The Neumann gap of a polyomino of 19 squares

· · · · A · · ·
· · · · B · · ·
· · · C D E · ·
· F G H I J · ·
K L M N O P Q R
· · · S · · · ·

With ∂ψ/∂n = 0 on the boundary of these 19 unit squares, the continuum −∇² has λ₁ = 0. Bound λ₂. Does the Payne–Weinberger bound for convex regions survive?

Bounds are rounded outwards (lower ones down, upper ones up). Widths come from the printed bounds.

Let m be the mean of ψ on a square. Over adjacent pairs, Σ(m − m′)² ≤ ∫|∇ψ|², and the variance within the squares is at most ∫|∇ψ|²/π². Adding the variances between and within them gives 1/λ₂ ≤ 1/a + 1/π², where a is the gap of the squares' graph Laplacian.

Dropping DI, EJ, LM, MN, NO and OP leaves a tree. Join every pair of squares by its path. By Cauchy–Schwarz, 19/a is at most the largest total length of the paths through one link.

link | smaller side | sizes | each side's summed distances to it | total length
HI | IJOPQR | 6, 13 | 11, 28 | 6×13 + 13×11 + 6×28 = 389
CH | ABCDE | 5, 14 | 8, 32 | 5×14 + 14×8 + 5×32 = 342
GH | FGKLM | 5, 14 | 7, 33 | 5×14 + 14×7 + 5×33 = 333
IJ | JPQR | 4, 15 | 6, 42 | 4×15 + 15×6 + 4×42 = 318
CD | ABDE | 4, 15 | 4, 46 | 4×15 + 15×4 + 4×46 = 304
JP | PQR | 3, 16 | 3, 57 | 3×16 + 16×3 + 3×57 = 267
FG | FKL | 3, 16 | 3, 48 | 3×16 + 16×3 + 3×48 = 240
PQ | QR | 2, 17 | 1, 73 | 2×17 + 17×1 + 2×73 = 197
FL | KL | 2, 17 | 1, 64 | 2×17 + 17×1 + 2×64 = 179
BD | AB | 2, 17 | 1, 62 | 2×17 + 17×1 + 2×62 = 175
HN | NS | 2, 17 | 1, 42 | 2×17 + 17×1 + 2×42 = 135
QR | R | 1, 18 | 0, 90 | 18 + 90 = 108
KL | K | 1, 18 | 0, 81 | 18 + 81 = 99
AB | A | 1, 18 | 0, 79 | 18 + 79 = 97
DE | E | 1, 18 | 0, 64 | 18 + 64 = 82
NS | S | 1, 18 | 0, 59 | 18 + 59 = 77
GM | M | 1, 18 | 0, 53 | 18 + 53 = 71
IO | O | 1, 18 | 0, 51 | 18 + 51 = 69

So a ≥ 19/389 and λ₂ ≥ 0.0486. The full Laplacian has the diagonal (1, 2, 2, 4, 2, 2, 3, 4, 4, 3, 1, 3, 3, 4, 3, 3, 2, 1, 1). With 0.193 taken off it, the pivots are 0.807, 0.568, 1.81, 1.49, 1.14, 1.81, 2.25, 2.48, 1.73, 0.011, 0.807, −2.63, 12.8, 7.04, 3.21, 2.05, 1.32, 0.050, 0.015. Only L's is negative, so a > 0.193 and λ₂ ≥ 0.189. From above, try a bilinear ψ with these corner values:

  ·   ·   ·   ·   7   7   ·   ·   ·
  ·   ·   ·   ·   6   6   ·   ·   ·
  ·   ·   ·   1   3   5   6   ·   ·
  · −13 −11  −3   1   5   6   ·   ·
−18 −15 −11  −6   0   5  10  16  18
−18 −16 −12  −6  −2   5  11  16  18
  ·   ·   ·  −4  −5   ·   ·   ·   ·

Summed from A to S, ∫|∇ψ|² = (6 + 34 + 112 + 64 + 6 + 64 + 276 + 178 + 124 + 94 + 40 + 102 + 184 + 160 + 226 + 184 + 184 + 24 + 40)/6 = 1051/3, ∫ψ² = (1524 + 916 + 64 + 472 + 1092 + 5656 + 2298 + 232 + 334 + 1564 + 10120 + 6612 + 2848 + 520 + 256 + 2254 + 6412 + 10416 + 664)/36 = 27127/18 and ∫ψ = 5/4. Without its mean, ψ gives λ₂ ≤ 0.233. On triangles of diameter h, Crouzeix–Raviart elements with Liu's correction, and conforming linear ones, give these lower and upper bounds:

h | edges | lower | upper | width/upper | time
1 | 128 | 0.200 | 0.234 | 15% | 20 ms
1/2 | 484 | 0.209 | 0.223 | 6.3% | 20 ms
1/4 | 1880 | 0.2134 | 0.2184 | 2.3% | 40 ms
1/8 | 7408 | 0.2149 | 0.2168 | 0.88% | 0.3 s (also bounding λ₃ to λ₆)

The farthest corners are 8 apart across and 1 in height. For a convex region, Payne and Weinberger would give λ₂ ≥ π²/65 ≥ 0.151. Here it happens to hold, since λ₂ ≥ 0.2149.